Lattice gas on the star lattice, with V₁, V₂, W₁ and W₂

The infinite star lattice has sites (0,−5), (−5,0), (5,0), (3,1), (1,3), (0,5), repeated with periods (4,4) and (−4,8), with metric R² = x² + xy + y². Each site has an occupation n = 0 or 1, and H = Σ V nᵢnⱼ + Σ W nᵢnⱼnₖ, counting each pair once, with couplings labelled by symmetry class. W₁ acts on every image of the equilateral triangle (4,−1), (5,0), (3,1) (1/3 per site). W₂ acts on every image of the triangle (5,0), (3,1), (1,3) (2 per site).

class | R² | example | pairs per site
1 | 3 | (5,0) to (3,1) | 1
2 | 4 | (3,1) to (1,3) | 1/2

Bound the least energy per site E₀ at each density θ from 0 to 1, for (V₁, V₂, W₁, W₂) = (3, 1, −1, 1), (12, 4, −1, −1), (10, −2, −1, 1), (12, 5, 6, −3) and (3, 3, −1, −1).

With spatial averages θ = ⟨n⟩, P = ⟨nᵢnⱼ⟩ and T = ⟨nᵢnⱼnₖ⟩, the energy per site is E = V₁P₁ + (1/2)V₂P₂ + (1/3)W₁T₁ + 2W₂T₂. An inequality that holds in every state of a small cluster can be averaged over all the cluster's symmetry images. That makes it a linear constraint on these moments in any configuration, periodic or not. Below, a, b, c, … are the values on a cluster's sites, in order, and brackets give the classes of their pairs. Coexisting domains of two structures attain the chord between their points (θ, E). Kanamori's method proves a chord to be E₀ by writing E minus the chord as a sum of nonnegative terms.

For (3, 1, −1, 1), E = 3P₁ + (1/2)P₂ − (1/3)T₁ + 2T₂. A search of periodic cells suggests these structures, with moments (θ, P₁, P₂, T₁, T₂):
I: the empty lattice; (0, 0, 0, 0, 0); E = 0
II: particles only where x ≡ 3 mod 4 (6-site cell); (1/3, 0, 0, 0, 0); E = 0
III: particles only where 2x + y ≡ 4, 5 mod 6 (6-site cell); (1/2, 1/6, 0, 0, 0); E = 1/2
IV: vacancies only at (3,−4), (−1,−3), (4,−1), (7,0), (−4,3), (1,3), (0,5), (7,5), with periods (12,0), (0,12) (18-site cell); (5/9, 2/9, 1/9, 0, 0); E = 13/18
V: vacancies only where x + y ≡ 1 mod 4 (6-site cell); (2/3, 1/3, 1/3, 0, 1/6); E = 3/2
VI: vacancies only at (−1,−3), (4,−3), (7,0), (−4,3), (1,3), (1,8), with periods (8,8), (−8,16) (24-site cell); (3/4, 1/2, 1/2, 1/4, 1/4); E = 13/6
VII: the full lattice; (1, 1, 1, 1, 1); E = 31/6

On the equilateral triangle a (4,−1), b (5,0), c (3,1) [all pairs in class 1; abc in T₁], ⟨ab(1−c) + ac(1−b) + bc(1−a)⟩ = 3P₁ − 3T₁, so L₁ = P₁ − T₁ ≥ 0.
Chord I–II is exact, as E = (1/3)L₁ + (8/3)P₁ + (1/2)P₂ + 2T₂ ≥ 0.
On the sites of L₁, L₂ = ⟨(1−a)(1−b)(1−c)⟩ = 1 − 3θ + 3P₁ − T₁ ≥ 0.
Chord II–III is exact, as E − (3θ − 1) = L₂ + (1/2)P₂ + (2/3)T₁ + 2T₂ ≥ 0.
On (3,1), (1,3) [in class 2], L₃ = ⟨(1−a)(1−b)⟩ = 1 − 2θ + P₂ ≥ 0.
Chord III–IV is exact, as E − (4θ − 3/2) = L₂ + (1/2)L₃ + (2/3)T₁ + 2T₂ ≥ 0.
On the 4-site cluster a (4,−1), b (5,0), c (3,1), d (1,3) [ac, bc in class 1; cd in 2; abc in T₁; acd, bcd in T₂], L₄ = ⟨abcd + c(1−a)(1−b)(1−d)⟩ = θ − 2P₁ − P₂ + T₁ + 2T₂ ≥ 0.
Chord IV–V is exact, as E − (7θ − 19/6) = (5/3)L₂ + (3/2)L₃ + L₄ + (1/3)T₁ ≥ 0.
On (5,0), (3,1) [in class 1], L₅ = ⟨(1−a)(1−b)⟩ = 1 − 2θ + P₁ ≥ 0.
Chord V–VI is exact, as E − (8θ − 23/6) = (4/3)L₂ + (3/2)L₃ + L₄ + L₅ ≥ 0.
On (5,0), (3,1), (1,3) [ab in 1; bc in 2; abc in T₂], L₆ = ⟨b(1−a)(1−c)⟩ = θ − P₁ − P₂ + T₂ ≥ 0.
Chord VI–VII is exact, as E − (12θ − 41/6) = (1/3)L₂ + (5/2)L₃ + 4L₅ + 2L₆ ≥ 0.

So at chemical potential μ the ground state has θ = 1/3 for 0 < μ < 3, θ = 1/2 for 3 < μ < 4, θ = 5/9 for 4 < μ < 7, θ = 2/3 for 7 < μ < 8 and θ = 3/4 for 8 < μ < 12. A linear program at fixed θ also bounds E₀, starting from the range that the one-site moment leaves each term alone (Fréchet's inequalities). The table gives its bound at the θ of II, III, IV, V and VI as larger clusters are admitted, and the worst gap there, relative to the 1408/2187 by which IV beats a random arrangement with the same θ, which has E = 5975/4374.

θ | 1/3 | 1/2 | 5/9 | 2/3 | 3/4 | gap
each term alone (Fréchet) | −1/9 | −1/6 | 11/54 | 17/18 | 2 | 104%
plus L on ≤ 3 sites | 0 | 1/2 | 13/18 | 7/6 | 13/6 | 52%
plus L on ≤ 4 sites | 0 | 1/2 | 13/18 | 3/2 | 13/6 | 0

For (12, 4, −1, −1), E = 12P₁ + 2P₂ − (1/3)T₁ − 2T₂. The candidates are:
I: θ = 0, E = 0
II: θ = 1/3, E = 0
III: θ = 1/2, E = 2
V: θ = 2/3, E = 13/3
VII: θ = 1, E = 35/3

On a (4,−1), b (5,0), c (3,1), d (1,3) [cd in class 2; abc in T₁; acd, bcd in T₂], L₇ = ⟨abc(1−d) + cd(1−a)(1−b)⟩ = P₂ + T₁ − 2T₂ ≥ 0.
Chord I–II is exact, as E = (4/3)L₁ + L₇ + (32/3)P₁ + P₂ ≥ 0.
Chord II–III is exact, as E − (12θ − 4) = 4L₂ + L₇ + P₂ + (8/3)T₁ ≥ 0.
Chord III–V is exact, as E − (14θ − 5) = 4L₂ + L₃ + L₇ + (8/3)T₁ ≥ 0.
Chord V–VII is exact, as E − (22θ − 31/3) = (4/3)L₂ + L₃ + 8L₅ + L₇ ≥ 0.
So θ = 1/3 for 0 < μ < 12, θ = 1/2 for 12 < μ < 14 and θ = 2/3 for 14 < μ < 22. At θ = 1/3 the linear program's bound, with Fréchet's inequalities always kept, drops from 0 to −2/3 without L₇. No other single L matters there.

For (10, −2, −1, 1), E = 10P₁ − P₂ − (1/3)T₁ + 2T₂. The candidates are:
I: θ = 0, E = 0
VIII: particles only where x + y ≡ 0 mod 2 (6-site cell); (1/3, 0, 1/3, 0, 0); E = −1/3
V: θ = 2/3, E = 10/3
VI: θ = 3/4, E = 59/12
VII: θ = 1, E = 32/3

Chord I–VIII is exact, as E + θ = (1/3)L₁ + L₆ + (32/3)P₁ + T₂ ≥ 0.
Chord VIII–V is exact, as E − (11θ − 4) = 4L₂ + L₄ + (8/3)T₁ ≥ 0.
Chord V–VI is exact, as E − (19θ − 28/3) = (4/3)L₂ + L₄ + 8L₅ ≥ 0.
Chord VI–VII is exact, as E − (23θ − 37/3) = (1/3)L₂ + L₃ + 11L₅ + 2L₆ ≥ 0.
So θ = 1/3 for −1 < μ < 11, θ = 2/3 for 11 < μ < 19 and θ = 3/4 for 19 < μ < 23.

For (12, 5, 6, −3), E = 12P₁ + (5/2)P₂ + 2T₁ − 6T₂. The candidates are:
I: θ = 0, E = 0
II: θ = 1/3, E = 0
IX: vacancies only where y ≡ 0 mod 2 (6-site cell); (2/3, 1/3, 2/3, 0, 1/3); E = 11/3
VII: θ = 1, E = 21/2

On (5,0), (3,1), (1,3) [ab in class 1; abc in T₂], L₈ = ⟨ab(1−c)⟩ = P₁ − T₂ ≥ 0.
Chord I–II is exact, as E = (1/2)L₁ + (5/2)L₇ + L₈ + (21/2)P₁ ≥ 0.
Chord II–IX is exact, as E − (11θ − 11/3) = (11/3)L₂ + (5/2)L₇ + L₈ + (19/6)T₁ ≥ 0.
Chord IX–VII is exact, as E − ((41/2)θ − 10) = (1/2)L₂ + (19/2)L₅ + (5/2)L₇ + L₈ ≥ 0.
So θ = 1/3 for 0 < μ < 11 and θ = 2/3 for 11 < μ < 41/2. At θ = 2/3 the linear program's bound drops from 11/3 to 7/2 without L₂ and 17/6 without L₇. No other single L matters there.

For (3, 3, −1, −1), E = 3P₁ + (3/2)P₂ − (1/3)T₁ − 2T₂. The candidates are:
I: θ = 0, E = 0
II: θ = 1/3, E = 0
III: θ = 1/2, E = 1/2
VII: θ = 1, E = 13/6

Chord I–II is exact, as E = (4/3)L₁ + L₇ + (5/3)P₁ + (1/2)P₂ ≥ 0.
On (5,0), (3,1), (1,3) [bc in class 2; abc in T₂], L₉ = ⟨bc(1−a)⟩ = P₂ − T₂ ≥ 0.
Chord II–III is exact, as E − (3θ − 1) = L₂ + (2/3)L₇ + (2/3)L₉ + (1/6)P₂ ≥ 0.
Chord III–VII is exact, as E − ((10/3)θ − 7/6) = L₂ + (1/6)L₃ + (2/3)L₇ + (2/3)L₉ ≥ 0.
So θ = 1/3 for 0 < μ < 3 and θ = 1/2 for 3 < μ < 10/3.

The searches whose results were kept took 0.5 s.